An image state outside a metal in a pressing field

The image charge is 1, and its plane lies β = 1 behind the wall, so v = 0.25/(z + 1). In atomic units H = −½ d²/dz² + V on the continuum z > 0, with a hard wall at 0 and V = −v + 0.0001z. Enclose E, the lowest level.

Bounds are rounded outwards (lower ones down, upper ones up), and coefficients so as to lower each tangent and raise the parabola. Gaps and percentages come from the printed numbers.

Near 0, v ≈ 0.25 − 0.25z, and far out v ≈ 0.25/z − 0.25/z². Since V ≥ −0.25/z, the Coulomb level with no nodes, n = 1, gives E ≥ −0.25²/(2·1²) = −1/32. V is convex in 1/z, so it lies above its tangent at z = 5.5, −0.00482 − 0.1821/z. Hence E ≥ −0.00482 − 0.1821²/(2·1²) ≥ −0.02141. V is concave in z², so it lies below the parabola −0.03255 + 0.0001084z² that touches at z = 10. Its frequency is ω = √0.0002168, so E ≤ −0.03255 + 1.5ω ≤ −0.01046.

The positive function ψ = z (z + 1.7)^(0.323) exp(−0.208z) has
  Hψ/ψ = V − 0.021632 + 0.018/z + 0.257184/(z + 1.7) + 0.1093355/(z + 1.7)².
Interval arithmetic shows that this exceeds −0.0189 everywhere, so by Barta's theorem E does too.
Some values, each from the unrounded v:
z | z·v | V | tangent | parabola | Hψ/ψ
0.3 | 0.0577 | −0.192 | −0.612 | −0.0325 | 0.00202
0.8 | 0.111 | −0.139 | −0.232 | −0.0325 | −0.0176
2 | 0.167 | −0.0831 | −0.0959 | −0.0321 | −0.0183
4 | 0.200 | −0.0496 | −0.0503 | −0.0308 | −0.0182
6 | 0.214 | −0.0351 | −0.0352 | −0.0286 | −0.0185
8 | 0.222 | −0.0270 | −0.0276 | −0.0256 | −0.0187
10 | 0.227 | −0.0217 | −0.0230 | −0.0217 | −0.0188
20 | 0.238 | −0.00990 | −0.0139 | 0.0108 | −0.0186
40 | 0.244 | −0.00210 | −0.00937 | 0.141 | −0.0170

Temple's E ≥ ⟨H⟩ − variance/(ρ − ⟨H⟩) needs a floor ρ under all but one level. The tangent at z = 16, with n = 2, gives 0.00233 − 0.2471²/(2·2²) ≥ −0.00531. That is used as ρ. The trial φ = z (1 + 0.28z)exp(−0.28z) has Hφ = z (0.1176 − 0.010976z)exp(−0.28z) + Vφ, so ⟨H⟩ ≈ 0.016800 − 0.035884 + 0.000765 = −0.018319, the first term being kinetic, with variance 1.61e-5. Subtracting 1.61e-5/0.0130 gives E ≥ −0.0196.

Lehmann's and Ritz's bounds from z (1 + αz)exp(−αz), with a geometric sequence of α chosen afresh in each row. The moments (uncertified) are Ritz's, and the variance is that of the mixture with the highest Temple bound. Gaps are relative to the last ⟨v⟩.
functions | first α | ratio | ⟨z⟩ | ⟨v⟩ | variance | lower | upper | gap/⟨v⟩ | seconds, given the α
1 | 0.28 | – | 7.65 | 0.0359 | 1.6e-5 | −0.0196 | −0.0183 | 0.039 | 0.008
2 | 0.24 | 3 | 8.64 | 0.0332 | 1.8e-6 | −0.01866 | −0.01853 | 0.0039 | 0.009
3 | 0.24 | 2 | 8.44 | 0.0337 | 7.7e-8 | −0.0185607 | −0.0185548 | 1.8e-4 | 0.01
5 | 0.06 | 2 | 8.49 | 0.0337 | 7.3e-8 | −0.0185607 | −0.0185558 | 1.5e-4 | 0.01
8 | 0.1 | 1.5 | 8.49 | 0.0337 | 2.7e-10 | −0.018556020 | −0.018555998 | 6.5e-7 | 0.02
12 | 0.03 | 1.5 | 8.49 | 0.0337 | 5.3e-12 | −0.01855600002 | −0.01855599962 | 1.2e-8 | 0.03

So −0.01855600002 ≤ E ≤ −0.01855599962. Half of the variance comes from z < 1.5 with one function, and from z < 0.90 with 12. Relative to ⟨v⟩, the earlier lower bounds fall short of the best upper one by 38% (Coulomb), 8.5% (tangent) and 1.0% (Barta).

Some low levels:
level | tangent | parabola | lower | upper
1 | −0.02141 | −0.01046 | −0.018557 | −0.018555
2 | −0.00531 | 0.00156 | −0.003299 | −0.003298
3 | −0.0001 | 0.006037 | 0.002153 | 0.002154
4 | 0.0029 | 0.009202 | 0.005678 | 0.005681